The spin of three strongly repelling electrons on a ring of 8 sites

The eight sites have one orbital each, and the eight bonds are 1–2–…–8 and 1–8. The Hamiltonian is H = −t Σ hᵢⱼ + U Σ nᵢ↑nᵢ↓, where hᵢⱼ = Σσ (c†ᵢσ cⱼσ + h.c.) hops along a bond. Here t = 1, so energies are in units of t.

This finite Hubbard model holds three electrons, and E(S) is its lowest energy with total spin S. Which spin does the ground state have at large U, and from which U on can that be proved?

Each U that suffices for the proof is rounded up, and any U up to which a trial state wins is rounded down. Ratios come from the printed numbers.

The one-electron levels are ±2, ±1.4142 (twice) and 0 (twice). The fully polarized state fills the lowest three, for an energy of −4.8284 at any U. Let T be the hopping, P project on states with no doubly occupied site, and Q = 1 − P. At U = ∞ only PTP is left.

S | multiplets in P | in Q | lowest of T | lowest of PTP
1/2 | 112 | 56 | −5.4142 | −4.6639
3/2 | 56 | 0 | −4.8284 | −4.8284

The quartet wins at U = ∞, and since that state feels no repulsion, its energy E* ≈ −4.8284 is an upper bound at every U. For another spin, let γ be the height of PTP above E*, and κ the depth of T below E*, so that Q(H − E*)Q ≥ U − κ. With B = QTP, the Schur complement shows that this spin lies above E* once U > κ + ‖B(PTP − E*)⁻¹B†‖, and more crudely once U > κ + ‖B‖²/γ. For S = 1/2 the crude value is about 0.5858 + 8.32/0.1645. Keeping all of QHQ gives the exact U at which the spin passes E*. Each value is rounded up and verified (0.04 s in all), and covers every larger U.

S | κ | γ | ‖B‖² | U that suffices: crude | with the resolvent | with all of QHQ
1/2 | 0.5858 | 0.1645 | 8.32 | 51.2 | 11.3 | 7.61

So the ground state is a quartet for every U ≥ 7.61. The crude test asks for 6.7 times that, and the resolvent for 1.48 times. A trial state with S = 1/2 beats E* at U = 7.6 and below. Uncertified values of E(S) − E*, for the spins that depend on U, are:

U | S = 1/2
0.5 | −0.474
1 | −0.384
2 | −0.254
5 | −0.068
10 | 0.035
20 | 0.097

Other electron numbers N < 8 go the same way. Near ties at U = ∞ are left undecided. Each other spin listed has no states in Q, and so stays above E* at every U.

N | E* | other S | κ | γ
2 | −3.6955 (S = 0) | 1 | −0.2813 | 0.2813
4 | −5.226 (S = 0 or 1, within 0.01) | – | – | –
5 | −4.828 (S = 1/2 or 5/2, within 0.01) | – | – | –
6 | −3.696 (S = 0, 1 or 2, within 0.01) | – | – | –
7 | −2.000 (S = 1/2, 3/2 or 7/2, within 0.01) | – | – | –